Bose–Hubbard model on the simple cubic lattice at filling 2

Each site of the infinite simple cubic lattice holds any number of bosons, n = b†b. A site has 6 neighbours.
H = −Σ_⟨ij⟩ K_ij + Σ u_i, with K_ij = b_i†b_j + h.c. and u = 50n(n − 1).
Bound e, the lowest energy per site at mean density ⟨n⟩ = 2.

Bounds and percentage ranges are rounded outwards (lower ends down, upper ends up). Gaps and other percentages come from the printed numbers.

Anderson's bound writes H as a sum of overlapping cluster Hamiltonians h, each at least its lowest level. A chemical potential handles the density: replacing u by v = u − 110n shifts e by −220. Each h conserves N = Σ n, so small N can be diagonalized (levels at or near the minimum are rounded down, to certified floors). For the tail of large N, h is bounded by a sum of one-site floors, since ±K_ij ≤ n_i + n_j.
A bond has h = −K₁₂ + (1/6)(v₁ + v₂). On |2, 2⟩, |3, 1⟩, |4, 0⟩ (symmetrized) it is [−40, −2√3, 0; −2√3, −70/3, −2; 0, −2, 80/3]. For N = 0…4 the lowest levels are 0, −19.333, −36.903, −40.418, −40.6937. For whole n the floor is (25/3)n² − (83/3)n ≥ 10n − 42 on each end, so h ≥ 10N − 84, which is at least −34 from N = 5 on. So e ≥ 220 + 3 × (−40.6937) ≥ 97.918.

For the star of bonds around a site, let h be 0.84u − 124.4n at the centre, plus the mean of 0.16u − 21n − 3K over its 6 neighbours. For N = 0…17 the lowest levels are 0, −124.412, −164.881, −168.555, −172.175, −175.739, −179.245, −182.69, −186.066, −187.224, −188.27, −189.205, −190.024, −190.721, −191.28, −189.926, −188.397, −186.7, and none is below −184.837 from there to N = 20. For whole n the floor is 42n² − 169.4n ≥ 3.9n − 178.6 on the centre and (4/3)n² − (16/3)n ≥ 3.9n − 15.7 on each of 6 tips, so h ≥ 3.9N − 272.8, which is at least −190.9 from N = 21 on. The stars add up to H with u replaced by u − 145.4n, so e ≥ 290.8 − 191.28 ≥ 99.520.

Trial states bound e from above. The best Gutzwiller product of one-site states that was found has n = 2. On-site energy 100 and hopping 0 give e ≤ 100.000. Products of clusters of 2 sites, holding 1/6 of the bonds, give 99.941. Those of 4 sites, holding 1/3 of the bonds, give 99.880. A pair gas starts from n = 2 everywhere, with energy 100. Exciting a bond to (|3, 1⟩ + |1, 3⟩)/√2 costs Δ = 100, with matrix element τ = 2√3. Let ψ be the square root of a distribution that excites disjoint bonds with weight y² each, y = 0.034. As ψ ≥ 0 and no off-diagonal element of H is positive, other hops can be dropped, and a bond that is excited with probability w adds at most w(Δ − 2τ/y). The monomer–dimer recursion gives w ≥ 0.001141. With 3 bonds per site that adds at most −0.355, so e ≤ 99.645.

In the table, a cluster's bonds first have equal weights within a class, each with its share of its ends. Then each u, n and bond gets its own weight. The chemical potential is optimized for every entry. Sectors up to the listed N are certified one by one, on symmetric states, which hold the lowest level by Perron–Frobenius. Gaps from the reweighted bounds to 99.645 are relative to T = 0.698, the size of the retained hopping energy in the pair gas.
clusters | sites | N ≤ | states in the largest sector | e ≥ (equal) | e ≥ (reweighted) | gap | seconds
bonds | 2 | 24 | 13 | 97.919 | 97.919 | 247% | 0.08
4-rings | 4 | 12 | 72 | 98.894 | 98.894 | 108% | 0.1
two 4-rings on one bond | 6, 6 | 17 | 6666 | 99.075 | 99.215 | 62% | 6
stars | 7 | 20 | 1513 | 99.351 | 99.520 | 18% | 1

Once averaged over the lattice's symmetries, a state has the same ⟨n⟩, ⟨u⟩ and ⟨K⟩ throughout each class, and reweighting exploits that. The optimum of the equally weighted stars has these uncertified averages:
part | averages | its best share of the class's u or K
α: 1 site of degree 6 | ⟨n⟩ = 2.00, ⟨u⟩ = 101.16 | 0.84
β: 6 sites of degree 1 | ⟨n⟩ = 2.00, ⟨u⟩ = 100.28 | 0.16
6 bonds α–β | ⟨K⟩ = 0.45 | 1.00
After reweighting, ⟨u⟩ = 100.64 on sites and ⟨K⟩ = 0.37 on bonds. Leaving the weights of n or of u unoptimized gives 99.391 or 99.352. With all weights free, also making equivalent sites agree on every P(n) up to n = 5 adds nothing visible. At the reweighted optimum (99.520) the 7-site cluster has N = 14. Thus 99.520 ≤ e ≤ 99.645, and the Gutzwiller bound is too high by 50% to 69% of T.

With the hopping scaled by s, using reweighted stars:
s | e ≥ | Gutzwiller e ≤ | its largest |⟨b⟩|
1/4 | 99.975 | 100.000 | 0
1/2 | 99.897 | 100.000 | 0
3/4 | 99.750 | 100.000 | 0
5/4 | 99.184 | 100.000 | 0
3/2 | 98.719 | 100.000 | 0
2 | 97.294 | 99.573 | 0.65
As e is concave in s, the true hopping energy at s = 1 is at least (99.184 − 99.645)/0.25 = −1.844 and at most (99.645 − 99.897)/0.5 = −0.504.